Binary alloy on the hcp lattice, with V₁, V₁′, V₂ and V₄′

The infinite hcp lattice consists of the integer points (x, y, z) with x − y ≡ 0 mod 3 for even z and x − y ≡ 1 mod 3 for odd z, with metric R² = x² + xy + y² + 2z². Each site has an occupation n = 0 or 1, and H = Σ V nᵢnⱼ, counting each pair once, with couplings labelled by symmetry class. A solute atom has n = 1, and a host atom n = 0.

class | R² | example | pairs per site
1 | 3 | (0,0,0) to (1,1,0), Δz = 0 | 3
1′ | 3 | (0,0,0) to (1,0,1), Δz = ±1 | 3
2 | 6 | (0,0,0) to (0,2,1) | 3
4′ | 9 | (0,0,0) to (3,0,0), Δz = 0 | 3

Bound the least energy per site E₀ at each concentration θ from 0 to 1/2, for (V₁, V₁′, V₂, V₄′) = (3, −1, −2, 1), (5, 2, 1, 1), (12, 2, 1, 1), (5, 4, 2, −1), (8, 3, 9, −6), (20, −13, 8, 5), (12, 10, 5, 2) and (10, 6, 1, 5).

With spatial averages θ = ⟨n⟩ and P = ⟨nᵢnⱼ⟩, the energy per site is E = 3V₁P₁ + 3V₁′P₁′ + 3V₂P₂ + 3V₄′P₄′. An inequality that holds in every state of a small cluster can be averaged over all the cluster's symmetry images. That makes it a linear constraint on these moments in any configuration, periodic or not. Below, a, b, c, … are the values on a cluster's sites, in order, and brackets give the classes of their pairs. Coexisting domains of two structures attain the chord between their points (θ, E). Kanamori's method proves a chord to be E₀ by writing E minus the chord as a sum of nonnegative terms.

For (3, −1, −2, 1), E = 9P₁ − 3P₁′ − 6P₂ + 3P₄′. A search of periodic cells suggests these structures, with moments (θ, P₁, P₁′, P₂, P₄′):
I: the pure host; (0, 0, 0, 0, 0); E = 0
II: solute atoms only at (0,0,0), (0,2,1), with periods (0,0,2), (2,2,0), (−2,4,0) (8-site cell, D0₁₉ order); (1/4, 0, 0, 1/4, 0); E = −3/2
III: solute atoms only where x + y ≡ 0 mod 2 (4-site cell, B19 order); (1/2, 1/6, 1/6, 1/2, 1/6); E = −3/2

On the pair a (0,0,0), b (0,2,1) [in class 2], L₁ = ⟨b(1−a)⟩ = θ − P₂ ≥ 0.
On the right triangle a (0,0,0), b (3,0,0), c (1,0,1) [ac in class 1′; bc in 2; ab in 4′], the integer N = a+b−c has ⟨N⟩ = θ and ⟨N²⟩ = 3θ − 2P₁′ − 2P₂ + 2P₄′, so N(N−1) ≥ 0 gives L₂ = θ − P₁′ − P₂ + P₄′ ≥ 0.
Chord I–II is exact, as E + 6θ = 3L₁ + 3L₂ + 9P₁ ≥ 0.
On (0,0,0), (1,1,0), (0,2,1) [ab in 1; bc in 1′; ac in 2], (a+b−c)(a+b−c−1) ≥ 0 gives L₃ = θ + P₁ − P₁′ − P₂ ≥ 0.
On the rhombus a (2,−1,0), b (0,0,0), c (3,0,0), d (1,1,0) [ab, ac, ad, bd, cd in 1; bc in 4′], N = a+b+c+d has ⟨N⟩ = 4θ and ⟨N²⟩ = 4θ + 10P₁ + 2P₄′, so (N−1)(N−2) ≥ 0 gives L₄ = 1 − 4θ + 5P₁ + P₄′ ≥ 0.
Chord II–III is exact, as E + 3/2 = 3L₁ + (3/2)L₂ + (3/2)L₃ + (3/2)L₄ ≥ 0.

The formation energies E − 3θ are −9/4 (II) and −3 (III). A linear program at fixed θ also bounds E₀, starting from the range that the one-site moment leaves each term alone (Fréchet's inequalities). The table gives its bound at the θ of II and III as larger clusters are admitted, and the worst gap there, relative to the 9/4 by which III beats a random arrangement with the same θ, which has E = 3/4.

θ | 1/4 | 1/2 | gap
each term alone (Fréchet) | −9/4 | −9/2 | 133%
plus L on ≤ 3 sites | −3/2 | −3 | 67%
plus L on ≤ 4 sites | −3/2 | −3/2 | 0

For (5, 2, 1, 1), E = 15P₁ + 6P₁′ + 3P₂ + 3P₄′. The candidates are:
I: θ = 0, E = 0
IV: solute atoms only where 4x − y ≡ 0, 7 mod 18 (12-site cell, space group P2₁/m); (1/6, 0, 0, 0, 0); E = 0
V: solute atoms only at (0,0,0), (1,3,1), with periods (0,0,2), (2,2,0), (−2,4,0) (8-site cell, space group Cmcm); (1/4, 0, 1/12, 0, 0); E = 1/2
VI: solute atoms only where 4x − y ≡ 0, 1, 7, 12 mod 18 (12-site cell, space group P2₁/m); (1/3, 1/18, 1/9, 0, 1/18); E = 5/3
VII: solute atoms only where x + y + z ≡ 0 mod 2 (4-site cell, space group Pmmn); (1/2, 1/6, 1/3, 0, 1/6); E = 5

Chord I–IV is exact, as E = 15P₁ + 6P₁′ + 3P₂ + 3P₄′ ≥ 0.
On the regular octahedron a (0,0,0), b (1,1,0), c (−1,2,0), d (1,0,1), e (−1,1,1), f (0,2,1) [ab, ac, bc, de, df, ef in 1; ad, ae, bd, bf, ce, cf in 1′; af, be, cd in 2], N = a+b+c+d+e+f has ⟨N⟩ = 6θ and ⟨N²⟩ = 6θ + 12P₁ + 12P₁′ + 6P₂, so (N−1)(N−2) ≥ 0 gives L₅ = 1 − 6θ + 6P₁ + 6P₁′ + 3P₂ ≥ 0.
Chord IV–V is exact, as E − (6θ − 1) = L₅ + 9P₁ + 3P₄′ ≥ 0.
On the centred triangle a (0,0,0), b (3,0,0), c (1,1,0), d (0,3,0) [ac, bc, cd in 1; ab, ad, bd in 4′], N = a+b+c+d has ⟨N⟩ = 4θ and ⟨N²⟩ = 4θ + 6P₁ + 6P₄′, so (N−1)(N−2) ≥ 0 gives L₆ = 1 − 4θ + 3P₁ + 3P₄′ ≥ 0.
Chord V–VI is exact, as E − (14θ − 3) = (3/2)L₄ + L₅ + (1/2)L₆ ≥ 0.
On the sites of L₅, N = a+b+c+d+e+f has ⟨N⟩ = 6θ and ⟨N²⟩ = 6θ + 12P₁ + 12P₁′ + 6P₂, so (N−2)(N−3) ≥ 0 gives L₇ = 1 − 4θ + 2P₁ + 2P₁′ + P₂ ≥ 0.
Chord VI–VII is exact, as E − (20θ − 5) = (3/2)L₄ + (1/2)L₆ + 3L₇ ≥ 0.
The formation energies E − 27θ are −9/2 (IV), −25/4 (V), −22/3 (VI) and −17/2 (VII). At θ = 1/2 the linear program's bound, with Fréchet's inequalities always kept, drops from 5 to 4 without L₄, 24/5 without L₆ and 4 without L₇. No other single L matters there.

For (12, 2, 1, 1), E = 36P₁ + 6P₁′ + 3P₂ + 3P₄′. The candidates are:
I: θ = 0, E = 0
IV: θ = 1/6, E = 0
V: θ = 1/4, E = 1/2
VIII: solute atoms only where y ≡ 0 mod 3 (6-site cell, space group Cmcm); (1/3, 0, 1/9, 1/9, 1/3); E = 2
VII: θ = 1/2, E = 17/2

Chord I–IV is exact, as E = 36P₁ + 6P₁′ + 3P₂ + 3P₄′ ≥ 0.
Chord IV–V is exact, as E − (6θ − 1) = L₅ + 30P₁ + 3P₄′ ≥ 0.
Chord V–VIII is exact, as E − (18θ − 4) = 3L₄ + L₅ + 15P₁ ≥ 0.
On (0,0,0), (1,1,0), (−1,2,0) [all pairs in class 1], (a+b+c−1)(a+b+c−2) ≥ 0 gives L₈ = 1 − 3θ + 3P₁ ≥ 0.
Chord VIII–VII is exact, as E − (39θ − 11) = 3L₄ + 3L₇ + 5L₈ ≥ 0.
The formation energies E − 48θ are −8 (IV), −23/2 (V), −14 (VIII) and −31/2 (VII). At θ = 1/2 the linear program's bound drops from 17/2 to 15/2 without L₇ and 15/2 without L₈. No other single L matters there.

For (5, 4, 2, −1), E = 15P₁ + 12P₁′ + 6P₂ − 3P₄′. The candidates are:
I: θ = 0, E = 0
IX: solute atoms only where 2x + 3z ≡ 0 mod 6 (6-site cell, space group P-62m); (1/6, 0, 0, 0, 1/6); E = −1/2
VIII: θ = 1/3, E = 1
X: solute atoms only where 2x + 3z ≡ 0, 1, 2 mod 6 (6-site cell, space group Amm2); (1/2, 1/6, 2/9, 2/9, 1/2); E = 5

On (0,0,0), (3,0,0) [in class 4′], L₉ = ⟨a(1−b)⟩ = θ − P₄′ ≥ 0.
Chord I–IX is exact, as E + 3θ = 3L₉ + 15P₁ + 12P₁′ + 6P₂ ≥ 0.
Chord IX–VIII is exact, as E − (9θ − 2) = 2L₅ + 3L₉ + 3P₁ ≥ 0.
Chord VIII–X is exact, as E − (24θ − 7) = 6L₇ + L₈ + 3L₉ ≥ 0.
The formation energies E − 30θ are −11/2 (IX), −9 (VIII) and −10 (X). At θ = 1/2 the linear program's bound drops from 5 to 3 without L₇ and 24/5 without L₈. No other single L matters there.

For (8, 3, 9, −6), E = 24P₁ + 9P₁′ + 27P₂ − 18P₄′. The candidates are:
I: θ = 0, E = 0
IX: θ = 1/6, E = −3
VIII: θ = 1/3, E = −2
XI: solute atoms only where z ≡ 1 mod 2 (2-site cell, space group P-6m2); (1/2, 1/2, 0, 0, 1/2); E = 3

Chord I–IX is exact, as E + 18θ = 18L₉ + 24P₁ + 9P₁′ + 27P₂ ≥ 0.
On the sites of L₂, (b+c−a)(b+c−a−1) ≥ 0 gives L₁₀ = θ − P₁′ + P₂ − P₄′ ≥ 0.
Chord IX–VIII is exact, as E − (6θ − 4) = 4L₅ + 3L₉ + 15L₁₀ ≥ 0.
Chord VIII–XI is exact, as E − (30θ − 12) = 12L₇ + 3L₉ + 15L₁₀ ≥ 0.
The formation energies E − 42θ are −10 (IX), −16 (VIII) and −18 (XI). At θ = 1/2 the linear program's bound drops from 3 to −1 without L₇ and −2 without L₁₀. No other single L matters there.

For (20, −13, 8, 5), E = 60P₁ − 39P₁′ + 24P₂ + 15P₄′. The candidates are:
I: θ = 0, E = 0
V: θ = 1/4, E = −13/4
VII: θ = 1/2, E = −1/2

On the regular tetrahedron a (2,−1,0), b (0,0,0), c (1,1,0), d (1,0,1) [ab, ac, bc in 1; ad, bd, cd in 1′], N = a+b+c−d has ⟨N⟩ = 2θ and ⟨N²⟩ = 4θ + 6P₁ − 6P₁′, so N(N−1) ≥ 0 gives L₁₁ = θ + 3P₁ − 3P₁′ ≥ 0.
Chord I–V is exact, as E + 13θ = 13L₁₁ + 21P₁ + 24P₂ + 15P₄′ ≥ 0.
Chord V–VII is exact, as E − (11θ − 6) = (3/2)L₄ + (9/2)L₆ + 13L₁₁ + 24P₂ ≥ 0.
The formation energies E − 60θ are −73/4 (V) and −61/2 (VII). At θ = 1/2 the linear program's bound drops from −1/2 to −23/10 without L₆ and −3 without L₁₁. No other single L matters there.

For (12, 10, 5, 2), E = 36P₁ + 30P₁′ + 15P₂ + 6P₄′. The candidates are:
I: θ = 0, E = 0
IV: θ = 1/6, E = 0
V: θ = 1/4, E = 5/2
XII: solute atoms only where x − y ≡ 0, 4 mod 9 (6-site cell, space group Cmcm); (1/3, 1/9, 0, 1/9, 0); E = 17/3
VII: θ = 1/2, E = 17

Chord I–IV is exact, as E = 36P₁ + 30P₁′ + 15P₂ + 6P₄′ ≥ 0.
Chord IV–V is exact, as E − (30θ − 5) = 5L₅ + 6P₁ + 6P₄′ ≥ 0.
Chord V–XII is exact, as E − (38θ − 7) = 5L₅ + 2L₆ ≥ 0.
Chord XII–VII is exact, as E − (68θ − 17) = 2L₆ + 15L₇ ≥ 0.
The formation energies E − 87θ are −29/2 (IV), −77/4 (V), −70/3 (XII) and −53/2 (VII). At θ = 1/2 the linear program's bound drops from 17 to 81/5 without L₆ and 12 without L₇. No other single L matters there.

For (10, 6, 1, 5), E = 30P₁ + 18P₁′ + 3P₂ + 15P₄′. The candidates are:
I: θ = 0, E = 0
IV: θ = 1/6, E = 0
II: θ = 1/4, E = 3/4
XII: θ = 1/3, E = 11/3
XIII: solute atoms only at (0,0,0), (−2,1,0), (0,3,0), (3,3,0), (0,−1,1), (2,1,1), (0,2,1), (2,4,1), with periods (0,0,2), (4,−2,0), (1,7,0) (20-site cell, space group P2₁/m); (2/5, 1/10, 1/10, 1/5, 1/10); E = 69/10
XIV: solute atoms only at (0,−6,0), (3,−3,0), (4,−2,0), (−1,−1,0), (0,0,0), (6,0,0), (−2,1,0), (7,1,0), (2,2,0), (0,3,0), (1,4,0), (1,−3,1), (3,−1,1), (1,0,1), (2,1,1), (5,1,1), (−3,2,1), (−2,3,1), (4,3,1), (−1,4,1), (0,5,1), (1,6,1), with periods (0,0,2), (5,5,0), (−5,10,0) (50-site cell, space group P2₁/m); (11/25, 11/75, 3/25, 19/75, 8/75); E = 223/25
III: θ = 1/2, E = 12

Chord I–IV is exact, as E = 30P₁ + 18P₁′ + 3P₂ + 15P₄′ ≥ 0.
On a (0,0,0), b (1,1,0), c (−1,2,0), d (0,3,0), e (1,0,1), f (−1,1,1), g (2,1,1), k (0,2,1), add these lines, whose means follow the arrows:
  −(a + b + c + e + f + k) → −6θ
  ab + ac + bc + bd + cd + ef + eg + ek + fk + gk → 10P₁
  ae + af + be + bk + cf + ck → 6P₁′
  ak + bf + ce − dg → 2P₂
  ad + fg → 2P₄′
Over 2⁸ states the least sum is −1, so L₁₂ = 1 − 6θ + 10P₁ + 6P₁′ + 2P₂ + 2P₄′ ≥ 0.
Chord IV–II is exact, as E − (9θ − 3/2) = (3/2)L₁₂ + 15P₁ + 9P₁′ + 12P₄′ ≥ 0.
On the sites of L₁₁, N = a+b+c+d has ⟨N⟩ = 4θ and ⟨N²⟩ = 4θ + 6P₁ + 6P₁′, so (N−1)(N−2) ≥ 0 gives L₁₃ = 1 − 4θ + 3P₁ + 3P₁′ ≥ 0.
On a (2,−1,0), b (0,0,0), c (3,0,0), d (1,1,0), e (1,0,1) [ab, ac, ad, bd, cd in 1; ae, be, de in 1′; ce in 2; bc in 4′], N = a+b+c+d+e has ⟨N⟩ = 5θ and ⟨N²⟩ = 5θ + 10P₁ + 6P₁′ + 2P₂ + 2P₄′, so (N−1)(N−2) ≥ 0 gives L₁₄ = 1 − 5θ + 5P₁ + 3P₁′ + P₂ + P₄′ ≥ 0.
Chord II–XII is exact, as E − (35θ − 8) = 4L₆ + L₁₃ + 3L₁₄ + 6P₁′ ≥ 0.
On (0,0,0), (3,0,0), (0,3,0) [all pairs in class 4′], (a+b+c−1)(a+b+c−2) ≥ 0 gives L₁₅ = 1 − 3θ + 3P₄′ ≥ 0.
On a cluster of 18 sites, optimized weights (not listed), checked on all 2¹⁸ states, give L₁₆ = 13 − 45θ + 22P₁ + 20P₁′ + 4P₂ + 4P₄′ ≥ 0.
Chord XII–XIII is not proved: E − ((97/2)θ − 633/50) = (97/25)L₆ + (57/25)L₇ + (82/25)L₁₃ + (22/25)L₁₅ + (9/50)L₁₆ ≥ 0 falls 4/25 short.
Chord XIII–XIV is not proved: E − ((101/2)θ − 677/50) = (93/25)L₆ + (33/25)L₇ + (58/25)L₁₃ + (18/25)L₁₅ + (21/50)L₁₆ ≥ 0 falls 6/25 short, at moments (11/25, 11/75, 8/75, 19/75, 8/75) for which no structure was found.
Chord XIV–III is not proved: E − ((154/3)θ − 1043/75) = (274/75)L₆ + (23/25)L₇ + (48/25)L₁₃ + (49/75)L₁₅ + (13/25)L₁₆ ≥ 0 falls 6/25 short, at moments (11/25, 11/75, 8/75, 19/75, 8/75) for which no structure was found.
The formation energies E − 66θ are −11 (IV), −63/4 (II), −55/3 (XII), −39/2 (XIII), −503/25 (XIV) and −21 (III). At θ = 1/2 the linear program's bound drops from 95/8 to 237/20 without L₁₃, 373/32 without L₁₅ and 23/2 without L₁₆. No other single L matters there.

The searches whose results were kept took 3 s.